A donor in a parabolic dot

The confinement has ω_x = 4, ω_y = 4 and ω_z = 0.5. In effective atomic units and without spin, H = ½p² + 8x² + 8y² + 0.125z² − 1/r. Enclose E, the lowest level with L_z = m = 0 and odd parity under z → −z, in the 3D continuum.

Bounds, including intermediate ones, are rounded outwards (lower ones down, upper ones up). Gaps and percentages come from the printed numbers.

Expanded, H = H₀ − 1/r with H₀ = ½p² + 8ρ² + 0.125z², where ρ² = x² + y². Its transverse frequency is 4. Its spectrum in the sector starts at E₀ = 4 + 1.5·0.5 = 4.75.

Dropping the harmonic terms leaves the Coulomb level n = 2, so E ≥ −1/8. Giving 0.105p² to the attraction puts its level n = 2 at −0.125/0.21. Then H₀ − 0.105p² starts at 4.75·√0.79 ≥ 4.2218. Together, E ≥ 3.6265. From above, the trial function r e^(−λr) with nℓ = 2p has ⟨H⟩ = 0.5λ² − 0.5λ + 24.5625/λ², and λ = 2.8 gives E ≤ 5.6530.

To prove E ≥ ε, show that H − ε has no negative eigenvalue. For a share t of the kinetic energy, write H − ε = [t(p² + λ²)/2 − 1/r] + W. The bracket is diagonal in the Sturmians, which are Coulomb functions with the common exponent λ and ⟨1/r⟩ = 1. Its entries are tλn − 1, with n = radial nodes + ℓ + 1, so only the first few are negative. If W ≥ 0, then W ≥ WP(PWP)⁻¹PW for any projector P (Aronszajn), and with P on a few Sturmians that leaves a finite matrix. For one function φ, with w = ⟨s, Wφ⟩ on each Sturmian s, the determinant changes sign, so that one negative eigenvalue is lifted, if ⟨φ, Wφ⟩ + Σw²/(tλn − 1) < 0. Sturmians left out of a table have w = 0.

Take t = 0.113, λ = 3.5 and ε = 3.75. Then H₀ − 0.0565p² starts at 4.75·√0.887 ≥ 4.4735. That is at least ε + tλ²/2 = 4.442125, so W ≥ 0. For the single Sturmian φ with nℓ = 2p,
  Wφ = [6.209/r − 9.875 + 8ρ² + 0.125z²]φ.
The table has each operator's element between s and φ at λ = 1. By scaling, w is their sum with the weights −9.875/3.5 ≈ −2.8214, 8/3.5³ ≈ 0.18659 and 0.125/3.5³ ≈ 0.0029155, plus 6.209 for s = φ.
s (nℓ) | overlap | ρ² | z² | w | tλn − 1 | w²/(tλn − 1)
2p | 2 | 6 | 9 | 1.712 | −0.209 | −14.02
3p | −1 | −9 | −27/2 | 1.103 | 0.1865 | 6.523
4p | 0 | 9√10/5 | 27√10/10 | 1.087 | 0.582 | 2.030
4f | 0 | −12√10/5 | 12√10/5 | −1.394 | 0.582 | 3.339
5p | 0 | −3√5/5 | −9√5/10 | −0.2562 | 0.9775 | 0.06715
5f | 0 | 6√5/5 | −6√5/5 | 0.4929 | 0.9775 | 0.2485
The last column and ⟨φ, Wφ⟩ = 1.712 add up to −0.10 < 0. That lifts the bracket's only negative entry, so E ≥ 3.75.

Now P takes all Sturmians with n ≤ N. The upper bound is Rayleigh–Ritz's in the same shells, with its own λ, and both are checked in interval arithmetic.
N | functions | λ | t | lower | upper | gap/binding | seconds, given λ
2 | 1 | 3.5 | 0.113 | 3.75 | 5.7 | 2.5 | 0.02
3 | 2 | 4.5 | 0.076 | 3.79 | 5.3 | 1.9 | 0.02
4 | 4 | 3.5 | 0.101 | 3.885 | 4.45 | 0.72 | 0.02
6 | 9 | 4 | 0.0783 | 3.932 | 4.12 | 0.24 | 0.02
8 | 16 | 5 | 0.0537 | 3.947 | 4.010 | 0.080 | 0.02
11 | 30 | 4 | 0.0758 | 3.9599 | 3.977 | 0.022 | 0.03
15 | 56 | 5 | 0.05284 | 3.96223 | 3.9637 | 0.0019 | 0.05
21 | 110 | 6 | 0.03861 | 3.9624186 | 3.962448 | 3.7e-5 | 0.1
29 | 210 | 10 | 0.01503 | 3.962412 | 3.9624270 | 1.9e-5 | 0.3
41 | 420 | 8 | 0.022 | 3.96242685629 | 3.96242685714 | 1.1e-9 | 0.3
λ and t are only roughly tuned in each row, so a row can do worse than an earlier bound. The binding energy obeys 0.78757314286 ≤ E₀ − E ≤ 0.78757314371, and relative gaps use its lower end. The earlier lower bounds fall short of the best upper one by 519% (free atom), 43% (shared kinetic energy) and 27% (one-function projection).

Keeping only the lowest angular momenta, at N = 29 and the same λ, with t searched afresh:
max ℓ | its weight in ψ at N = 41 (uncertified) | lower | upper
1 | 0.6879 | 3.38 | 5.2
3 | 0.2326 | 3.84 | 4.34
5 | 0.0605 | 3.927 | 4.09
7 | 0.0146 | 3.950 | 4.006
9 | 0.0034 | 3.9585 | 3.976

The best Ritz function's moments (uncertified), with the first trial's in brackets, are ⟨1/r⟩ ≈ 0.876 (1.40), ⟨ρ²⟩ ≈ 0.244 (0.383) and ⟨z²⟩ ≈ 1.97 (0.574).

Other levels, bounded the same way:
sector | level | lower | upper | level − E ≥ | ≤
m = 0, even in z | 1 | 2.42042 | 2.42043 | −1.54201 | −1.54199
m = 1, even in z | 1 | 7.03537 | 7.03538 | 3.07294 | 3.07296
m = 1, odd in z | 1 | 8.05180 | 8.05181 | 4.08937 | 4.08939

The sector's lowest level of H + gρ² is concave in g, and its slope is the mean ⟨ρ²⟩. So the chords between lower bounds at ±g and E ≤ 3.96242685714 enclose that mean.
g | lower at g | lower at −g | mean ≥ | ≤
2 | 4.42453925781 | 3.43981266297 | 0.231 | 0.262
0.2 | 4.01099674411 | 3.91326336910 | 0.2428 | 0.2459
0.02 | 3.96731019784 | 3.95753757986 | 0.24416 | 0.24447